Spectral gap of a quantum graph with 13 vertices and 19 wires

The wires are AC, CD, CF, EK, FG, FI, HK, IK, JK of length 1; AB, AG, BC, BL, DE, DI, EG, FH, HJ, JM of length 2. The Hamiltonian is −d²/dx², with ψ continuous and outgoing slopes that add up to zero at each vertex, so λ₁ = 0. Bound the gap λ₂. Then enclose the next levels.

Bounds are rounded outwards (lower ones down, upper ones up). Percentages and ratios come from the printed bounds.

Cutting BL or JM disconnects the graph, so rearrangement compares it only with an interval of the same length 29 (Nicaise): λ₂ ≥ π²/841 ≥ 0.0117.

From above, take ψ linear on each wire, with A = 5, B = 9, C = 3, D = 0, E = −2, F = 0, G = 0, H = −5, I = −2, J = −7, K = −4, L = 12, M = −10.

wire | ℓ | ∫ψ′² | ∫ψ | ∫ψ²
AB | 2 | 8 | 14 | 302/3
AC | 1 | 4 | 4 | 49/3
AG | 2 | 25/2 | 5 | 50/3
BC | 2 | 18 | 12 | 78
BL | 2 | 9/2 | 21 | 222
CD | 1 | 9 | 3/2 | 3
CF | 1 | 9 | 3/2 | 3
DE | 2 | 2 | −2 | 8/3
DI | 2 | 2 | −2 | 8/3
EG | 2 | 2 | −2 | 8/3
EK | 1 | 4 | −3 | 28/3
FG | 1 | 0 | 0 | 0
FH | 2 | 25/2 | −5 | 50/3
FI | 1 | 4 | −1 | 4/3
HJ | 2 | 2 | −12 | 218/3
HK | 1 | 1 | −9/2 | 61/3
IK | 1 | 4 | −3 | 28/3
JK | 1 | 9 | −11/2 | 31
JM | 2 | 9/2 | −17 | 146
all | 29 | 112 | 2 | 2263/3

With its mean removed, λ₂ ≤ 112/(2263/3 − 2²/29) = 9744/65615 ≤ 0.1486.

On all such functions, ∫ψ′² − 0.144∫ψ² has the diagonal (1.76, 1.212, 3.26, 1.76, 1.76, 3.26, 1.76, 1.76, 2.308, 1.76, 3.808, 0.404, 0.404) and the off-diagonals −1.024 for ℓ = 1 and −0.548 for ℓ = 2. Of its pivots 1.76, 1.04, 1.94, 1.22, 1.51, 2.44, 0.222, 1.14, −6.07, 1.62, 5.50, 0.129, 0.0057, one is negative, so these functions' gap exceeds 0.144. The rest of a general ψ vanishes at the vertices, adds its energy without a cross term, and costs at least π²/4. By Cauchy–Schwarz, 1/λ₂ ≤ 1/0.144 + 4/π², so λ₂ ≥ 0.1360. Dividing the wires into equal elements, the same two arguments give:

length | nodes | lower | upper | width/upper | time
1 | 23 | 0.1384 | 0.1405 | 1.5% | 2 ms
1/2 | 52 | 0.13870 | 0.13920 | 0.36% | 4 ms
1/4 | 110 | 0.13876 | 0.13890 | 0.10% | 10 ms
1/8 | 226 | 0.138784 | 0.138815 | 0.022% | 30 ms

On a wire of length ℓ, a solution of energy k² is fixed by its end values, which allows an exact count. The number of levels below k² is Σ⌊kℓ/π⌋ plus the number of negative Gaussian pivots of the vertex matrix with diagonal Σ cot kℓ and off-diagonals −1/sin kℓ.

Here every kℓ is below π, so only the pivots count.

k | pivots, A to M | count
0.37254 | 4.73, 2.79, 5.22, 3.28, 4.06, 6.57, 0.593, 3.06, −16.4, 4.35, 14.8, 0.344, 8.4×10⁻⁵ | 1
0.37255 | 4.73, 2.79, 5.22, 3.28, 4.06, 6.57, 0.593, 3.05, −16.4, 4.35, 14.8, 0.344, −8.9×10⁻⁵ | 2

The count alone gives 0.1387860 ≤ λ₂ ≤ 0.1387936, and its lower bound is 12 times the first one.

The same count encloses the next levels, here beside Friedlander's lower bound (nπ/58)² and the levels ((n − 1)π/29)² of an interval, which are no bound in general.

n | Friedlander | interval | lower | upper
3 | 0.0264 | 0.0469 | 0.2992 | 0.2993
4 | 0.0469 | 0.106 | 0.5984 | 0.5985
5 | 0.0733 | 0.188 | 0.6736 | 0.6738
6 | 0.105 | 0.293 | 0.7572 | 0.7573
7 | 0.143 | 0.422 | 1.029 | 1.030
8 | 0.187 | 0.575 | 1.366 | 1.367
9 | 0.237 | 0.751 | 1.489 | 1.490
10 | 0.293 | 0.951 | 1.761 | 1.762
11 | 0.355 | 1.17 | 2.027 | 2.028
12 | 0.422 | 1.42 | 2.467 | 2.468